Casimir bounds for spins 1 on an octagonal antiprism

All 16 sites have spin s = 1. H = Σ J Sᵢ·Sⱼ over 32 bonds:
J = 4 on 1–2, 1–8, 2–3, 3–4, 4–5, 5–6, 6–7, 7–8, 9–10, 9–16, 10–11, 11–12, 12–13, 13–14, 14–15, 15–16
J = 1 on 1–9, 1–10, 2–10, 2–11, 3–11, 3–12, 4–12, 4–13, 5–13, 5–14, 6–14, 6–15, 7–15, 7–16, 8–9, 8–16
Bound E₀, the lowest of its 4.3×10⁷ energies, by splitting H into solvable pieces.

Bounds are rounded outwards (lower ones down, upper ones up). Gaps, the slack and its shares come from the printed numbers.

If H is a sum of pieces, E₀ is at least the sum of their lowest eigenvalues. S(A) sums the spins on the sites A, so S(A)² = Σ s(s+1) + 2Σ Sᵢ·Sⱼ. Two such spins of sizes a and b, coupled to c (written a ⊗ b → c), have S(A)·S(B) = [c(c+1) − a(a+1) − b(b+1)]/2. Images are under the 32 symmetries generated by (2 8)(3 7)(4 6)(9 10)(11 16)(12 15)(13 14), (1 2 3 4 5 6 7 8)(9 10 11 12 13 14 15 16) and (1 9 8 16 7 15 6 14 5 13 4 12 3 11 2 10).

Minimizing each bond, E₀ ≥ −16×4×1×(1 + 1) − 16×1×(1 + 1) = −160. That would need S₁·S(2,8,9,10) = −4×2 = −8, below its minimum −5.

A star is a site with some of its neighbours. A linear program shares the couplings among stars:
  0.5 S₁·S(2,8,9,10) ≥ −0.5×1×(4 + 1) = −2.5 [16 images]
  1.5 S₁·S(2,8) ≥ −1.5×1×(2 + 1) = −4.5 [16 images]
Pairs in several pieces get their full J: 2×1.5 + 2×0.5 = 4 on 1–2; 2×0.5 = 1 on 1–9 (and pairs equivalent by symmetry). So E₀ ≥ −16×2.5 − 16×4.5 = −112. No weights do better: ⟨Sᵢ·Sⱼ⟩ = −1.5 on 1–2; −1 on 1–9 (and images) obeys all such inequalities at this energy. But it makes S(1,2,10)² = 6 + 2×(−1.5 − 2×1) = −1, below its minimum 0.

Adding triangles:
  1.75 S₁·S(2,8) ≥ −1.75×1×(2 + 1) = −5.25 [16 images]
  0.25 S(1,2,10)² ≥ 0 [16 images]
Pairs in several pieces get their full J: 2×1.75 + 0.5 = 4 on 1–2; 2×0.5 = 1 on 1–9 (and pairs equivalent by symmetry). Subtract the squares' s(s+1) terms, 12×2 = 24. So E₀ ≥ −16×5.25 − 24 = −108. Bicliques such as S(1,9)·S(8,10) gain nothing.

S(A)², S(B)² and S(A)·S(B) commute, so mixed pieces are solvable too, bonded or not:
  −0.07 S₁·S(3,9,10,11,16) + 0.015 S(3,9,10,11,16)² is least at 1 ⊗ 2 → 3: −0.07×2 + 0.015×6 = −0.05 [32 images]
  −0.01 S(1,2)·S(9,14,15,16) + 0.005 S(1,2)² + 0.005 S(9,14,15,16)² is least at 0 ⊗ 0 → 0: −0.01×0 + 0.005×0 + 0.005×0 = 0 [32 images]
  −0.02 S(1,13)·S(3,4,10,11) + 0.01 S(3,4,10,11)² is least at 2 ⊗ 2 → 4: −0.02×4 + 0.01×6 = −0.02 [16 images]
  0.48 S₁·S(2,8,9,10) + 0.08 S(2,8,9,10)² is least at 1 ⊗ 3 → 2: 0.48×(−4) + 0.08×12 = −0.96 [16 images]
  −0.02 S(1,2)·S(4,11,12) + 0.01 S(1,2)² + 0.005 S(4,11,12)² is least at 2 ⊗ 3 → 5: −0.02×6 + 0.01×6 + 0.005×12 = 0 [32 images]
  1.26 S₁·S(2,8) − 0.05 S(2,8)² is least at 1 ⊗ 2 → 1: 1.26×(−3) − 0.05×6 = −4.08 [16 images]
Pairs in several pieces get their full J: 2×1.26 + 2×0.48 + 0.16 + 6×0.03 + 4×0.02 + 10×0.01 = 4 on 1–2; 0.16 + 4×0.03 + 4×0.01 − 4×0.02 − 2×0.07 − 0.1 = 0 on 1–3; 2×0.03 + 2×0.01 − 4×0.02 = 0 on 1–4; 2×0.48 + 2×0.16 + 2×0.03 + 0.02 + 2×0.01 − 2×0.01 − 4×0.02 − 4×0.07 = 1 on 1–9; 2×0.16 + 2×0.03 + 2×0.02 + 2×0.01 − 4×0.01 − 6×0.02 − 4×0.07 = 0 on 1–11; 2×0.03 + 0.02 − 4×0.01 − 2×0.02 = 0 on 1–12; 2×0.03 − 6×0.01 = 0 on 1–13 (and pairs equivalent by symmetry). Subtract the squares' s(s+1) terms, 8.64×2 = 17.28. So E₀ ≥ −32×0.05 − 16×0.02 − 16×0.96 − 16×4.08 − 17.28 = −99.84.

Any state's mean energy bounds E₀ from above. A collinear state with 2, 4, 6, 8, 9, 11, 13, 15 down frustrates 1–10, 2–11, 3–12, 4–13, 5–14, 6–15, 7–16, 8–9 and gives −16×4 − 8×1 + 8×1 = −64. In a coupled state Sᵢ acts as gᵢS(A) (projection theorem), with g = 1 at first. Joining A to B adds the energy K times the product S(A)·S(B), where K = Σ J gᵢgⱼ over the bonds between them:
  Align S(2,8) to 2: g = 1/2.
  Align S(5,7) to 2: g = 1/2.
  Align S(10,16) to 2: g = 1/2.
  Align S(13,15) to 2: g = 1/2.
  S(13,15) with S₁₄, 2 ⊗ 1 → 1: product (2 − 6 − 2)/2 = −3, K = 2×4×(1/2) = 4, energy −12; g scales by (6 − 3)/2 = 3/2 and −1/2.
  S₉ with S(10,16), 1 ⊗ 2 → 1: product (2 − 2 − 6)/2 = −3, K = 2×4×(1/2) = 4, energy −12; g scales by (2 − 3)/2 = −1/2 and 3/2.
  S(9,10,16) with S₁₂, 1 ⊗ 1 → 2: product (6 − 2 − 2)/2 = 1, K = 0, energy 0; g scales by 1/2 and 1/2.
  S(5,7) with S₆, 2 ⊗ 1 → 1: product (2 − 6 − 2)/2 = −3, K = 2×4×(1/2) = 4, energy −12; g scales by (6 − 3)/2 = 3/2 and −1/2.
  S₁₁ with S(13,14,15), 1 ⊗ 1 → 2: product (6 − 2 − 2)/2 = 1, K = 0, energy 0; g scales by 1/2 and 1/2.
  S₃ with S(5,6,7), 1 ⊗ 1 → 2: product (6 − 2 − 2)/2 = 1, K = 0, energy 0; g scales by 1/2 and 1/2.
  S₁ with S(2,8), 1 ⊗ 2 → 1: product (2 − 2 − 6)/2 = −3, K = 2×4×(1/2) = 4, energy −12; g scales by (2 − 3)/2 = −1/2 and 3/2.
  S(1,2,8) with S(3,5,6,7), 1 ⊗ 2 → 1: product (2 − 2 − 6)/2 = −3, K = 4×(1/2)×(3/4) + 4×(3/8)×(3/4) = 2.625, energy −7.875; g scales by (2 − 3)/2 = −1/2 and 3/2.
  S(9,10,12,16) with S(11,13,14,15), 2 ⊗ 2 → 0: product (0 − 6 − 6)/2 = −6, K = 2×4×(3/8)×(1/2) + 4×(1/2)×(1/2) + 4×(3/8)×(3/8) = 3.0625, energy −18.375.
  S(1,2,3,5,6,7,8) with S₄, 1 ⊗ 1 → 0: product (0 − 2 − 2)/2 = −2, K = 4×(3/4) + 4×(9/16) = 5.25, energy −10.5.
So E₀ ≤ −4×12 − 7.875 − 18.375 − 10.5 = −84.75, with S = 0.

method | certified E₀ | relative gap to −90.898
32 bonds | ≥ −160.000 | 76%
+ 176 stars | ≥ −112.000 | 23%
+ 16 triangles | ≥ −108.000 | 19%
+ 16 bicliques | ≥ −108.000 | 19%
144 pieces as above | ≥ −99.840 | 9.8%
best mixed pieces found on pairs, ≤ 6 connected sites, stars or bicliques (<0.1 s) | ≥ −99.357 | 9.3%
SDP, ⟨O†O⟩ ≥ 0 for O linear in the spins (8 moments, <0.1 s) | ≥ −128.001 | 41%
SDP, O quadratic (284 moments, 0.6 s) | ≥ −92.055 | 1.3%
collinear | ≤ −64.000 | 30%
coupled | ≤ −84.750 | 6.8%
matrix-product state (80 multiplets kept, S = 0, 3 s) | ≤ −90.898 | 0

Uncertified ⟨Sᵢ·Sⱼ⟩, averaged over images, in the matrix-product state (coupled state in brackets): −1.413 (−1.324) on 1–2, −0.029 (0.000) on 1–9. The last split's slack, −90.898 + 99.84 = 8.942, divides among its pieces by how far their means in that state (from unrounded correlations) exceed their minima:
piece | mean | minimum | share with images
1.26 S₁·S(2,8) − 0.05 S(2,8)² | −3.842 | −4.08 | 43%
0.48 S₁·S(2,8,9,10) + 0.08 S(2,8,9,10)² | −0.835 | −0.96 | 22%
−0.07 S₁·S(3,9,10,11,16) + 0.015 S(3,9,10,11,16)² | −0.009 | −0.05 | 15%
−0.02 S(1,2)·S(4,11,12) + 0.01 S(1,2)² + 0.005 S(4,11,12)² | 0.025 | 0 | 9%
−0.02 S(1,13)·S(3,4,10,11) + 0.01 S(3,4,10,11)² | 0.019 | −0.02 | 7%
−0.01 S(1,2)·S(9,14,15,16) + 0.005 S(1,2)² + 0.005 S(9,14,15,16)² | 0.012 | 0 | 4%